Rydberg blockade on an 18-site patch of the kagome lattice, at detuning Δ = −1

18 atoms sit on a triangular grid of spacing 1 (dots are empty):
 .   .   1   .   .   .
   .   .   2   .   3
 4   5   6   7   8   .
   .   9   .  10   .
 .  11  12  13  14  15
  16   .  17   .   .
 .   .   .  18   .   .
A radius of 1.3 blockades 24 pairs: 1–2, 2–6, 2–7, 3–8, 4–5, 5–6, 5–9, 6–7, 6–9, 7–8, 7–10, 8–10, 9–11, 9–12, 10–13, 10–14, 11–12, 11–16, 12–13, 12–17, 13–14, 13–17, 14–15, 17–18. No such pair may be doubly excited. In units of half the Rabi frequency, H = −Σ σˣᵢ − Δk on the allowed configurations, where k counts excited atoms and Δ = −1. Bound the lowest energy E₀.

Bounds, including those on Hψ/ψ, ⟨k⟩ and the cliques' levels, are rounded outwards (lower ones down, upper ones up). Widths come from the printed bounds.

Keeping the blockade only inside the cliques {1,2}, {3}, {4}, {5,6,9}, {7,8,10}, {11,16}, {12,13,17}, {14,15}, {18} enlarges the space, which can only lower the energy. Each clique is then a superatom whose drive grows as √size, with lowest level −(−1 + √(1 + 4×3))/2 > −1.303, −(−1 + √(1 + 4×2))/2 = −1 and −(−1 + √(1 + 4×1))/2 > −0.619, so E₀ ≥ −3×1.303 − 3×1 − 3×0.619 = −8.766.

Off-diagonal elements are ≤ 0, so E₀ ≥ min Hψ/ψ for any ψ > 0 (Barta). The N(k) configurations with k excitations leave at most F(k) atoms free to be excited. Take ψ = 0.5ᵏ. Then Hψ/ψ (last column) is lowest for an excited set that leaves the most free:
k | N | such a set | its free atoms | F | −k/0.5 + k − 0.5F ≥
0 | 1 | {} | {1…18} | 18 | −9
1 | 18 | {1} | {3…18} | 16 | −9
2 | 129 | {1,3} | {4,5,6,7,9…18} | 14 | −9
3 | 480 | {1,3,4} | {6,7,9…18} | 12 | −9
4 | 1014 | {1,3,4,15} | {6,7,9…13,16,17,18} | 10 | −9
5 | 1242 | {1,3,4,15,16} | {6,7,9,10,12,13,17,18} | 8 | −9
6 | 857 | {1,3,4,15,16,18} | {6,7,9,10,12,13} | 6 | −9
7 | 306 | {1,3,4,6,10,15,16} | {12,17,18} | 3 | −8.5
8 | 48 | {1,3,4,6,10,12,15,16} | {18} | 1 | −8.5
9 | 2 | {1,3,4,6,10,12,15,16,18} | {} | 0 | −9
So this ψ gives E₀ ≥ −9.00. From above, ψ = 0.45ᵏ weights the rows by N×0.2025ᵏ, mostly k = 0 (6.2%), k = 1 (22.6%), k = 2 (32.8%), k = 3 (24.7%), k = 4 (10.6%) and k = 5 (2.6%). The unrounded weights give ⟨k⟩ ≥ 2.203, so E₀ ≤ −(−1 + 2/0.45)⟨k⟩ ≤ −7.58.

Now let ψ be any function of k. Barta gives E₀ ≥ −9 if every ratio r(k) = ψ(k+1)/ψ(k) has F(k)r(k) ≤ 9 + k − k/r(k−1). Rounding each down:
  r(0) = 9/18 → 0.5
  r(1) = (9 + 1 − 1/0.5)/16 → 0.5
  r(2) = (9 + 2 − 2/0.5)/14 → 0.5
  r(3) = (9 + 3 − 3/0.5)/12 → 0.5
  r(4) = (9 + 4 − 4/0.5)/10 → 0.5
  r(5) = (9 + 5 − 5/0.5)/8 → 0.5
  r(6) = (9 + 6 − 6/0.5)/6 → 0.5
  r(7) = (9 + 7 − 7/0.5)/3 → 0.666
  r(8) = (9 + 8 − 8/0.666)/1 → 4.987
and finally 9 + 9 − 9/4.987 ≈ 16 ≥ 0. This is a tridiagonal eigenproblem with squared off-diagonals (k+1)F(k) = 18, 32, 42, 48, 50, 48, 42, 24, 9. Rayleigh's upper bound replaces F(k) by its mean (k+1)N(k+1)/N(k), giving 18, 2²×129/18 ≈ 28.7, 3²×480/129 ≈ 33.5, 4²×1014/480 ≈ 33.8, 5²×1242/1014 ≈ 30.6, 6²×857/1242 ≈ 24.8, 7²×306/857 ≈ 17.5, 8²×48/306 ≈ 10.0, 9²×2/48 ≈ 3.38.

Or each excited atom brings its own factor:
atoms | neighbours | factor | true occupation ≈
1, 3, 4, 15, 16, 18 | 1: {2} | 0.59 | 0.21
2, 5, 8, 11, 14, 17 | 2: {1,6,7} | 0.41 | 0.09
6, 7, 9, 10, 12, 13 | 6: {2,5,7,9} | 0.41 | 0.09
Of the 4097 configurations, none is worse than the first of these three:
  {2,5,8,11,14,17} excited, none free: 6 − 6/0.41 ≥ −8.635
  {1,3,5,7,11,14,17} excited, none free: 7 − 2/0.59 − 5/0.41 ≥ −8.585
  {1,3,4,6,10,11,15,17} excited, none free: 8 − 4/0.59 − 4/0.41 ≥ −8.536
So E₀ ≥ −8.635, against −9.00 with one factor.

Barta's and Rayleigh's bounds, each optimized separately, with parameters counted after symmetry and widths relative to the 7.7224 that driving provably gains:
  ψ(k), from the two tridiagonal eigenvalues (9 parameters): [−8.9963, −7.5951], 18%
  a factor per excited atom (3 parameters): [−8.4853, −7.7148], 10%
  × a function of k (11 parameters, 0.1 s): [−8.0979, −7.7159], 4.9%
  × a factor per free atom (13 parameters, 0.2 s): [−7.7523, −7.7223], 0.39%
  × pair factors at distance 2 in the blockade graph (15 parameters, 0.3 s): [−7.7519, −7.7223], 0.38%
  eigenvector (all 4097 configurations): [−7.7225, −7.7224]

Eigenvectors also give E₀ ≥ −7.1794 at Δ = −1.25 and −8.3311 at −0.75. By concavity in Δ, the ground state's ⟨k⟩ lies between 4(7.7224 − 7.1794) = 2.172 and 4(8.3311 − 7.7224) = 2.4348.